A lower bound worked in full for H₃GeBH with B–Ge at 4.1 Å, (3e, 4o)

The model geometry is Cs, with these bond lengths in Å: B–Ge 2.04; B–H1 1.20; Ge–H2 1.54; Ge–H3, Ge–H4 1.54. Angles: H2–Ge–B 116°, H3–Ge–B 109°, H1–B–Ge 138°. Dihedrals: H3–Ge–B–H1 122°, H2–Ge–B–H1 0°. From there B–Ge is set to 4.1 Å, the pieces moving rigidly. H is the Coulomb Hamiltonian of 3 electrons in the 4 natural orbitals of a ²A′ CASSCF/cc-pVDZ solution, with 19 inner orbitals (14 a′, 5 a″) kept full.

Orbitals (Cs labels; main atomic weights):
1 (a′): on B; B 2s 70%, B 2p 28%
2 (a′): on Ge; Ge 4p 75%, Ge 4s 17%
3 (a″), 4 (a′): B 2p

With E_pq = Σ_σ a†_pσ a_qσ, and leaving out the constant energy of the nuclei and inner orbitals, H = Σ h_pq E_pq + ½ Σ (pq|rs)(E_pq E_rs − δ_qr E_ps). The integrals below, rounded to whole millihartrees (mEh), define this finite model, whose lower bounds say nothing about the continuum. Those not related to them by permutation symmetry are zero.
h₁₁ = −1063, h₂₂ = −668, h₃₃ = −839, h₄₄ = −840, h₁₂ = 12, h₁₄ = −22, h₂₄ = −28
(11|11) = 501, (22|22) = 392, (33|33) = 514, (44|44) = 514, (11|22) = 171, (11|33) = 476, (11|44) = 476, (22|33) = 157, (22|44) = 164, (33|44) = 459
(12|12) = 6, (13|13) = 98, (14|14) = 98, (23|23) = 1, (24|24) = 4, (34|34) = 27
(11|12) = −31, (11|14) = 4, (11|24) = 19, (12|14) = 8, (12|22) = 20, (12|24) = −4, (12|33) = −31, (12|44) = −30, (13|23) = −10, (13|34) = 1, (14|22) = 17, (14|24) = −10, (14|33) = 3, (14|44) = 4, (22|24) = −19, (23|34) = 1, (24|33) = 18, (24|44) = 21

Enclose its lowest doublet energy E by a trial state and a certificate short enough to check.

Energy bounds are rounded outwards (lower ones down, upper ones up), and floors on eigenvalues are rounded down. Gaps come from the printed energies.

The determinant Φ with occupations |2100⟩ has E₀ = 2h₁₁ + h₂₂ + (11|11) + 2(11|22) − (12|12) = −1957. These orthogonal functions have its spin:
E₃₁²Φ/2, with coupling to Φ (13|13) = 98, lies −2h₁₁ + 2h₃₃ − (11|11) + (33|33) − 2(11|22) + 2(22|33) + (12|12) − (23|23) = 438 above it
E₄₁²Φ/2, with coupling to Φ (14|14) = 98, lies −2h₁₁ + 2h₄₄ − (11|11) + (44|44) − 2(11|22) + 2(22|44) + (12|12) − (24|24) = 447 above it
On Φ and these, H − E₀ has the lower triangle [0; 98, 438; 98, 27, 447]. The coefficients 1, −0.2, −0.19 give E ≤ −1957 − 40.7313/1.0761 ≤ −1994.85. Full CI, which is numerically exact, gives E ≤ −1996.242, so the correlation energy E₀ − E is 39.242 mEh.

On 3 electrons, H is a sum over pairs of K = (h + h′)/2 + v, where h and h′ act on the pair's two electrons and v is their repulsion. A doublet has on average 1.5 singlet and 1.5 triplet pairs. Each costs at least K's lowest eigenvalue for its spin (the D condition). The normalized pair 11 has 2×(−1063)/2 + 501 = −562.0, and 12 has (−1063 − 668)/2 + 171 ± 6. Here are K's blocks, as rounded lower triangles, each with a floor on its eigenvalues that was proved by exact elimination.
Singlet 11, 12, 14, 22, 24, 33, 44: [−562.0; −35.4, −688.5; −9.9, 13.0, −377.5; 6.0, 36.8, −5.7, −276.0; 11.3, 2.0, −34.0, −46.7, −586.0; 98.0, −14.1, 1.4, 1.0, 1.4, −325.0; 98.0, −14.1, −9.9, 4.0, 9.9, 27.0, −326.0] ≥ −703.1
Singlet 13, 23, 34: [−377.0; −35.0, −595.5; −7.0, 5.0, −353.5] ≥ −601.1
Triplet 12, 14, 24: [−700.5; −3.0, −573.5; −10.0, −14.0, −594.0] ≥ −701.6
Triplet 13, 23, 34: [−573.0; −15.0, −597.5; 9.0, −3.0, −407.5] ≥ −604.7
So E ≥ −1.5×703.1 − 1.5×701.6 ≥ −2107.1, a gap of 282% of the correlation energy.

Holes give the Q condition. The full shell has the Fock elements F₁₁ = −1063 + 501 + 2×171 − 6 + 2×476 − 98 + 2×476 − 98 = 1482, F₂₂ = −668 + 392 + 2×171 − 6 + 2×157 − 1 + 2×164 − 4 = 697, F₃₃ = −839 + 514 + 2×476 − 98 + 2×157 − 1 + 2×459 − 27 = 1733, F₄₄ = −840 + 514 + 2×476 − 98 + 2×164 − 4 + 2×459 − 27 = 1743, F₁₂ = −101, F₁₄ = 29 and F₂₄ = 39, and the energy tr(h + F) = 2245. Its 5 holes have −F for h and the same repulsion, and form 4 singlet and 6 triplet pairs.
Singlet 11, 12, 14, 22, 24, 33, 44: [−240.0; −8.1, −367.8; −4.6, 17.3, −232.3; 6.0, 64.0, −5.7, 43.5; 11.3, 5.8, −14.8, −40.7, −442.0; 98.0, −14.1, 1.4, 1.0, 1.4, −352.5; 98.0, −14.1, −4.6, 4.0, 15.9, 27.0, −357.5] ≥ −452.6
Singlet 13, 23, 34: [−229.8; −15.8, −449.5; −3.3, 9.3, −383.0] ≥ −451.9
Triplet 12, 14, 24: [−379.8; 1.3, −428.3; −13.8, 5.3, −450.0] ≥ −453.8
Triplet 13, 23, 34: [−425.8; 4.3, −451.5; 5.3, −7.3, −437.0] ≥ −455.8
So E ≥ 2245 − 4×452.6 − 6×455.8 = −2300.2, a gap of 775%.

Subtracting squares first does better. Let γ_pq = ⟨E_pq⟩ and Γ_pq,rs = Σ_στ ⟨a†_pσ a†_qτ a_sτ a_rσ⟩ = Γ_qp,sr = Γ_rs,pq in a real state, so that ⟨H⟩ = Σ h_pq γ_pq + ½ Σ (pr|qs) Γ_pq,rs. ‖B‖² is ⟨B†B⟩ summed over any spin components, P†_pq = a†_p↑a†_q↓ + a†_q↑a†_p↓ (one term if p = q), and σ_pq = a†_p σ a_q with Pauli's matrices.
s₁ = ‖P†₂₂ + 0.18P†₁₂ − 0.01P†₂₄‖² = 1.065 − 0.0324γ₁₁ − 1.0325γ₂₂ − 0.0001γ₄₄ − 0.36γ₁₂ + 0.0036γ₁₄ + 0.02γ₂₄ + 0.0324Γ₁₂,₁₂ + 0.0324Γ₁₂,₂₁ + 0.5Γ₂₂,₂₂ + 0.0001Γ₂₄,₂₄ + 0.0001Γ₂₄,₄₂ + 0.36Γ₁₂,₂₂ − 0.0036Γ₁₂,₂₄ − 0.0036Γ₁₂,₄₂ − 0.02Γ₂₂,₂₄
s₂ = ‖E₁₃ + 0.19E₃₁ − 0.06E₂₃‖² = 0.0361γ₁₁ + 1.0036γ₃₃ + 1.0361Γ₁₃,₃₁ + 0.0036Γ₂₃,₃₂ + 0.38Γ₁₁,₃₃ − 0.0228Γ₁₂,₃₃ − 0.12Γ₁₃,₃₂
s₃ = ‖E₁₄ + 0.2E₄₁ + 0.13E₁₂‖² = 0.04γ₁₁ + 0.0169γ₂₂ + γ₄₄ + 0.26γ₂₄ + 0.0169Γ₁₂,₂₁ + 1.04Γ₁₄,₄₁ + 0.052Γ₁₁,₂₄ + 0.4Γ₁₁,₄₄ + 0.26Γ₁₂,₄₁
s₄ = ‖E₁₄ + 0.29E₂₂ + 0.2E₄₁ − 0.25‖² = 0.0625 + 0.04γ₁₁ − 0.0609γ₂₂ + γ₄₄ − 0.6γ₁₄ + 1.04Γ₁₄,₄₁ + 0.0841Γ₂₂,₂₂ + 0.4Γ₁₁,₄₄ + 0.696Γ₁₂,₄₂
s₅ = ‖σ₄₄ + 0.35σ₂₄ + 0.03σ₃₃‖² = 0.0027γ₃₃ + 3.3675γ₄₄ − 0.245Γ₂₄,₂₄ − 0.1225Γ₂₄,₄₂ − 0.0027Γ₃₃,₃₃ − 0.06Γ₃₄,₃₄ − 0.12Γ₃₄,₄₃ − 3Γ₄₄,₄₄ − 0.042Γ₂₃,₃₄ − 0.021Γ₂₃,₄₃ − 2.1Γ₂₄,₄₄
s₆ = ‖σ₃₃ − 0.04σ₂₄ − 0.02σ₄₄‖² = 3γ₃₃ + 0.006γ₄₄ − 0.0032Γ₂₄,₂₄ − 0.0016Γ₂₄,₄₂ − 3Γ₃₃,₃₃ + 0.04Γ₃₄,₃₄ + 0.08Γ₃₄,₄₃ − 0.0012Γ₄₄,₄₄ + 0.16Γ₂₃,₃₄ + 0.08Γ₂₃,₄₃ − 0.0048Γ₂₄,₄₄
s₇ = ‖E₄₃ − 0.95E₃₄‖² = γ₃₃ + 0.9025γ₄₄ + 1.9025Γ₃₄,₄₃ − 1.9Γ₃₃,₄₄

In ⟨H⟩ − 229.5s₁ − 94s₂ − 52s₃ − 45s₄ − 24.6s₅ − 31.2s₆ − 16.5s₇, these coefficients change:
constant: −1.065×229.5 − 0.0625×45 = −247.23
γ₁₁: −1063 + 0.0324×229.5 − 0.0361×94 − 0.04×52 − 0.04×45 ≈ −1062.84
γ₂₂: −668 + 1.0325×229.5 − 0.0169×52 + 0.0609×45 ≈ −429.18
γ₃₃: −839 − 1.0036×94 − 0.0027×24.6 − 3×31.2 − 16.5 ≈ −1043.5
γ₄₄: −840 + 0.0001×229.5 − 52 − 45 − 3.3675×24.6 − 0.006×31.2 − 0.9025×16.5 ≈ −1034.9
γ₁₂: 24 + 0.36×229.5 = 106.62
γ₁₄: −44 − 0.0036×229.5 + 0.6×45 ≈ −17.83
γ₂₄: −56 − 0.02×229.5 − 0.26×52 = −74.11
Γ₁₂,₁₂: 171 − 0.0324×229.5 ≈ 163.56
Γ₁₂,₂₁: 6 − 0.0324×229.5 − 0.0169×52 ≈ −2.31
Γ₁₃,₃₁: 98 − 1.0361×94 ≈ 0.61
Γ₁₄,₄₁: 98 − 1.04×52 − 1.04×45 = −2.88
Γ₂₂,₂₂: 196 − 0.5×229.5 − 0.0841×45 ≈ 77.47
Γ₂₃,₃₂: 1 − 0.0036×94 ≈ 0.66
Γ₂₄,₂₄: 164 − 0.0001×229.5 + 0.245×24.6 + 0.0032×31.2 ≈ 170.1
Γ₂₄,₄₂: 4 − 0.0001×229.5 + 0.1225×24.6 + 0.0016×31.2 ≈ 7.04
Γ₃₃,₃₃: 257 + 0.0027×24.6 + 3×31.2 ≈ 350.67
Γ₃₄,₃₄: 459 + 0.06×24.6 − 0.04×31.2 ≈ 459.23
Γ₃₄,₄₃: 27 + 0.12×24.6 − 0.08×31.2 − 1.9025×16.5 ≈ −3.94
Γ₄₄,₄₄: 257 + 3×24.6 + 0.0012×31.2 ≈ 330.84
Γ₁₁,₂₄: 16 − 0.052×52 ≈ 13.3
Γ₁₁,₃₃: 98 − 0.38×94 = 62.28
Γ₁₁,₄₄: 98 − 0.4×52 − 0.4×45 = 59.2
Γ₁₂,₂₂: 40 − 0.36×229.5 = −42.62
Γ₁₂,₂₄: −8 + 0.0036×229.5 ≈ −7.17
Γ₁₂,₃₃: −20 + 0.0228×94 ≈ −17.86
Γ₁₂,₄₁: 16 − 0.26×52 = 2.48
Γ₁₂,₄₂: 34 + 0.0036×229.5 − 0.696×45 ≈ 3.51
Γ₁₃,₃₂: −20 + 0.12×94 = −8.72
Γ₂₂,₂₄: −38 + 0.02×229.5 = −33.41
Γ₂₃,₃₄: 2 + 0.042×24.6 − 0.16×31.2 ≈ −1.96
Γ₂₃,₄₃: 36 + 0.021×24.6 − 0.08×31.2 ≈ 34.02
Γ₂₄,₄₄: 42 + 2.1×24.6 + 0.0048×31.2 ≈ 93.81
Γ₃₃,₄₄: 27 + 1.9×16.5 = 58.35
Sharing each, unrounded, among its equal moments gives new integrals, and a new K.
Singlet 11, 12, 14, 22, 24, 33, 44: [−561.84; −6.14, −584.76; −0.65, 1.71, −575.75; 6.00, 7.56, −5.66, −274.25; 9.40, −6.29, −13.35, −49.83, −554.89; 62.28, −12.63, 1.41, 1.00, 1.41, −342.17; 59.20, −14.14, −0.65, 4.00, 40.13, 58.35, −373.22] ≥ −587.80
Singlet 13, 23, 34: [−576.56; −8.71, −578.68; −0.46, −2.50, −583.91] ≥ −587.69
Triplet 12, 14, 24: [−580.13; −0.77, −569.99; −0.88, 6.66, −568.97] ≥ −580.21
Triplet 13, 23, 34: [−577.78; 0.02, −580.00; 2.46, 0.54, −576.04] ≥ −580.18
So E ≥ −247.23 − 1.5×587.80 − 1.5×580.21 ≥ −1999.25, a gap of 7.7%, and with the short trial state −1999.25 ≤ E ≤ −1994.85.

What each square buys, with the weights optimized afresh each time:
square | E ≥ with those up to it | E ≥ with all but it
s₁ | −2028.3 | −2105.6
s₂ | −2018.4 | −2010.1
s₃ | −2012.0 | −2006.7
s₄ | −2007.6 | −2006.8
s₅ | −2003.1 | −2003.0
s₆ | −2001.0 | −2002.5
s₇ | −1999.2 | −2001.0

A semidefinite program over all squares of aa, a†a† and a†a (DQG) certifies −1996.432 (a gap of 0.48%, in 0.02 s). Adding T1 and T2′, the sums of two squares of cubic operators whose three-electron terms cancel, gives −1996.243 (exact but for rounding).